Heisenberg network of seven spins with a staggered mode

With Pauli matrices X, Y, Z, and no cut-off on the quanta, whose energy is the unit,
H = h + a†a + gV(a + a†), g = 0.2,
h = X₁X₂ + Y₁Y₂ + Z₁Z₂ + X₂X₃ + Y₂Y₃ + Z₂Z₃ + X₂X₇ + Y₂Y₇ + Z₂Z₇ + X₃X₄ + Y₃Y₄ + Z₃Z₄ + X₃X₅ + Y₃Y₅ + Z₃Z₅ + X₄X₅ + Y₄Y₅ + Z₄Z₅ + X₅X₆ + Y₅Y₆ + Z₅Z₆ + X₆X₇ + Y₆Y₇ + Z₆Z₇,
V = Z₁ − Z₂ + Z₃ − Z₄ − Z₅ − Z₆ + Z₇.
Enclose the lowest energy E.

Bounds are rounded outwards (lower ones down, upper ones up). Gaps come from the printed numbers.

h has the lowest level −11.404. With |A|² = A†A, dropping |a + gV|² leaves h − 0.04V² ≥ −11.974, where
V² = 7 − 2(Z₁Z₂ − Z₁Z₃ + Z₁Z₄ + Z₁Z₅ + Z₁Z₆ − Z₁Z₇ + Z₂Z₃ − Z₂Z₄ − Z₂Z₅ − Z₂Z₆ + Z₂Z₇ + Z₃Z₄ + Z₃Z₅ + Z₃Z₆ − Z₃Z₇ − Z₄Z₅ − Z₄Z₆ + Z₄Z₇ − Z₅Z₆ + Z₅Z₇ + Z₆Z₇).
The bound ignores the commutators
C = [h, V] = 4i(X₁Y₂ − Y₁X₂ − X₂Y₃ + Y₂X₃ − X₂Y₇ + Y₂X₇ + X₃Y₄ − Y₃X₄ + X₃Y₅ − Y₃X₅ − X₆Y₇ + Y₆X₇),
D = [V, C] = −16(X₁X₂ + Y₁Y₂ + X₂X₃ + Y₂Y₃ + X₂X₇ + Y₂Y₇ + X₃X₄ + Y₃Y₄ + X₃X₅ + Y₃Y₅ + X₆X₇ + Y₆Y₇),
C†C = 192 − 32(Z₁Z₂ − X₁X₃ − Y₁Y₃ − X₁X₇ − Y₁Y₇ + Z₂Z₃ − X₂X₄ − Y₂Y₄ − X₂X₅ − Y₂Y₅ − X₂X₆ − Y₂Y₆ + Z₂Z₇ + Z₃Z₄ + Z₃Z₅ − X₃X₇ − Y₃Y₇ − X₄X₅ − Y₄Y₅ + Z₆Z₇) + 32(X₁Y₂X₃Y₄ − X₁Y₂Y₃X₄ − Y₁X₂X₃Y₄ + Y₁X₂Y₃X₄ + X₁Y₂X₃Y₅ − X₁Y₂Y₃X₅ − Y₁X₂X₃Y₅ + Y₁X₂Y₃X₅ − X₁Y₂X₆Y₇ + X₁Y₂Y₆X₇ + Y₁X₂X₆Y₇ − Y₁X₂Y₆X₇ − X₂X₃Y₄Y₇ + X₂Y₃X₄Y₇ + Y₂X₃Y₄X₇ − Y₂Y₃X₄X₇ − X₂X₃Y₅Y₇ + X₂Y₃X₅Y₇ + Y₂X₃Y₅X₇ − Y₂Y₃X₅X₇ + X₂Y₃X₆Y₇ − X₂Y₃Y₆X₇ − Y₂X₃X₆Y₇ + Y₂X₃Y₆X₇ − X₃Y₄X₆Y₇ + X₃Y₄Y₆X₇ + Y₃X₄X₆Y₇ − Y₃X₄Y₆X₇ − X₃Y₅X₆Y₇ + X₃Y₅Y₆X₇ + Y₃X₅X₆Y₇ − Y₃X₅Y₆X₇).

Eigenstates have ⟨[H, Va]⟩ = ⟨(C − V)a − gV²⟩ = 0. Adding cg times this and its adjoint turns the square into |a + g(1 − c)V − gcC|², and leaves h − g²[(1 + c²)V² − c(1 − c)D + c²C†C]. Its lowest level, a lower bound on E for any c, is at least −11.891 at c = 0.03, −11.850 at 0.05, −11.795 at 0.1, −11.811 at 0.15 and −11.900 at 0.2 (near the best of eleven values tried, 60 ms in all). For c = 0.1 the operator is
h − 0.0404V² + 0.0036D − 0.0004C†C.

The adiabatic bound works with the coordinate q = (a + a†)/2 instead. The zero-point energy of an oscillator of frequency κ gives a†a ≥ (1 − κ²)q² − (1 − κ)/2, and what is left can be minimized at each q. The lowest level of h + 0.4qV is concave in q, so it lies above its chords, and its slope is at most 2.8 in size. At q = 0, ±0.2, …, ±1.6 it is at least −11.405, −11.579, −11.782, −12.012, −12.262, −12.529, −12.811, −13.105, −13.409. With κ = 0.4 the worst piece is −11.262 − 1.25q + 0.84q² − 0.3, at q ≈ 0.744, so E ≥ −12.028. A finer and wider grid gives −12.025 at κ = 0.4, and a coherent state at q = 0.6 gives E ≤ −11.651.

Ritz gives −11.622 with 1 quantum, −11.688 with 2 and −11.70950 with 4. From below, E ≥ x if every 128×128 pivot Fₙ = h + n − x − (n + 1)g²VFₙ₊₁⁻¹V is positive, where a completed square shows Fₙ ≥ n/2 for large n. With that and Ritz at 20 quanta, E is in [−11.7101995, −11.7101994] (0.5 s). Relative to the shift from h's level (≈ 0.306) the gaps are 86% (square), 28% (commutator) and 103% (adiabatic).

uncertified means | h | V² | D | C†C
lowest level at c = 0 | −11.37 | 15.19 | 79.98 | 247.31
at c = 0.1 | −11.35 | 15.55 | 78.06 | 248.26
Ritz state, with ⟨a†a⟩ ≈ 0.34 | −11.27 | 15.72 | 75.91 | 259.95

As g varies, with the lower bounds on the left:
g | square | commutator (c) | adiabatic (κ) | E | coherent state
0.05 | −11.438 | −11.426 (0.1) | −11.513 (0.88) | [−11.420, −11.419] | −11.414
0.1 | −11.540 | −11.492 (0.1) | −11.645 (0.75) | [−11.468, −11.467] | −11.447
0.15 | −11.716 | −11.611 (0.1) | −11.810 (0.6) | [−11.558, −11.557] | −11.516
0.2 | −11.974 | −11.795 (0.1) | −12.025 (0.4) | [−11.711, −11.710] | −11.651
0.3 | −12.794 | −12.451 (0.1) | −12.739 (0.15) | [−12.336, −12.335] | −12.280
0.4 | −14.365 | −13.943 (0.05) | −14.219 (0.05) | [−13.762, −13.761] | −13.725